Is there a gap in a qutrit chain with the moves 02 ↔ 22 and 10 ↔ 12?

Each site of an infinite chain has the states |0⟩, |1⟩, |2⟩, and H = Σhᵢ, where hᵢ acts on 2 consecutive sites as P₁ + P₂, with orthogonal projectors on
P₁: 3|02⟩ + 2|22⟩
P₂: |10⟩ − 2|12⟩
Bound Δ, the infimum of the positive spectrum over all finite defects and domain walls between zero-energy states.

All bounds are rounded outwards (lower ones down, upper ones up). The percentage width comes from the printed bounds, as does the percentage after “at least”, which is rounded down.

The moves conserve the count N(1). Up to period 3, the repeating patterns on which no term acts are 0 and 1.

Upper bounds. H maps a finite defect in such patterns only to other shapes and positions of it, and any positive level among these is at least Δ. A search of hundreds of defects for low levels gave these examples:
- …111 02 000… and …111 22 000… form a closed class, which stays in place. On it 65H = [[58,4], [4,72]]. Here the lowest level is (65 − √65)/65 ≤ 0.8760.
- …111 002 000…, …111 202 000…, …111 022 000… and …111 222 000… form a closed class, which stays in place. On it 65H = [[58,−26,30,0], [−26,97,0,30], [30,0,78,4], [0,30,4,92]]. Here the lowest level is at most 0.4370, a root of 845x³ − 3380x² + 3952x − 1152.
- …111 000002 000… belongs to a closed class of 32 shapes, which stays in place. Here the lowest level is at most 0.1978.
- …000 2 000… reaches more than 1000 shapes. Keeping 3, 10, 40, 200, 1000 of them, always adding the narrowest neighbour (widths up to 3, 5, 7, 9, 11), and minimizing ⟨H²⟩/⟨H⟩, which ignores zero modes, gives Δ ≤ 0.371, 0.236, 0.185, 0.160, 0.149.

On 3 sites, h₁+h₂ splits the strings on which it acts into connected classes:
002 022 202 222: [[9,6,0,0], [6,13,0,6], [0,0,9,6], [0,6,6,8]]/13, characteristic polynomial x(x − 1)(13x² − 26x + 9), eigenvalues 0, (13 − 2√13)/13, 1, (13 + 2√13)/13
010 012 (and 6 more with this spectrum): [[1,−2], [−2,4]]/5, eigenvalues 0, 1
102 122: [[58,4], [4,72]]/65, characteristic polynomial 65x² − 130x + 64, eigenvalues (65 − √65)/65, (65 + √65)/65

A short certificate, checked exactly, is M = 0.17{h₁,h₂} + 0.66{h₂,h₃} + 0.17{h₃,h₄} + 0.5{h₁,h₃} + 0.5{h₂,h₄} + {h₁,h₄} + ΣᵢΣ_P aᵢ(P) Pᵢ ≥ 0, where h = ΣP:
projector | a₁, a₂, a₃, a₄ | 1 − Σa
P₁ | 0.08, 0.38, 0.38, 0.07 | 0.09
P₂ | 0.2, 0.2, 0.2, 0.31 | 0.09
The anticommutators have total weight 1 at each distance up to 3, as in H², and farther terms commute and have products ≥ 0. So the translates of M add up to at most H² − 0.09H, and Δ ≥ 0.09.

Lower bounds. Let εₘ be the least nonzero level of m consecutive terms with open ends. Terms more than 1 apart commute, so their products are ≥ 0, and ‖h‖ ≤ 1. Squaring the block and adding its translates, as Knabe did, then gives Δ ≥ (mεₘ − 1)/(m − 1). Gosset and Mozgunov's weights j(m + 1 − j) on the terms give (75/77)(ε₈ − 1/15) at m = 8. More flexibly, a semidefinite program makes Σᵢⱼhᵢhⱼ/(m − |i − j|) − γΣhᵢ/m + Y⊗1 − 1⊗Y ≥ 0 on the block, where Y acts on the excited states of m − 1 terms, within each class of strings that they connect. Over all translates Y cancels and only distant products are missing, so H² ≥ γH and Δ ≥ γ.
m | largest matrix | εₘ ≥ | in the class of | Knabe | Gosset–Mozgunov | unknowns in Y | γ | seconds
2 | 4 | 0.4452 | 002 | none | none | 2 | fails (≈ −0.11) | 0.01
3 | 8 | 0.2895 | 0002 | none | none | 16 | 0.0946 | 0.06
4 | 16 | 0.2294 | 00002 | none | 0.035 | 94 | 0.116 | 0.2
5 | 32 | 0.1983 | 000002 | none | 0.0606 | 480 | 0.122 | 0.6
6 | 64 | 0.1799 | 0000002 | 0.0158 | 0.0754 | 2294 | 0.124 | 5
7 | 128 | 0.1680 | 00000002 | 0.0293 | 0.0846 | – | not run | 0.2
8 | 256 | 0.1597 | 000000002 | 0.0396 | 0.0906 | – | not run | 0.6

What mattered at m = 5. Each version of that inequality is limited by a worst block state (uncertified), whose products at distance 0, 1, … add up to about the best γ, in units of its energy. With Y = 0 it has 9.2, 25.4, 30.8, 25.4, 9.2% of its energy on successive terms, whereas Y forces equal shares.
version | % of its energy in the leading parts of h | products by distance | γ
Y = 0 | P₁: 100 | 1.0000, −1.0392, 0.0520, 0.0031, 0.0002 | 0.0161
no products beyond distance 1 | P₁: 100 | 1.0000, −0.9913 | 0.00873
full | P₁: 100 | 1.000, −0.931, 0.047, 0.005, 0.001 | 0.122

So 0.124 ≤ Δ ≤ 0.149, a width of 17% of the upper bound. The level ε₈ exceeds Δ by at least 7.1%.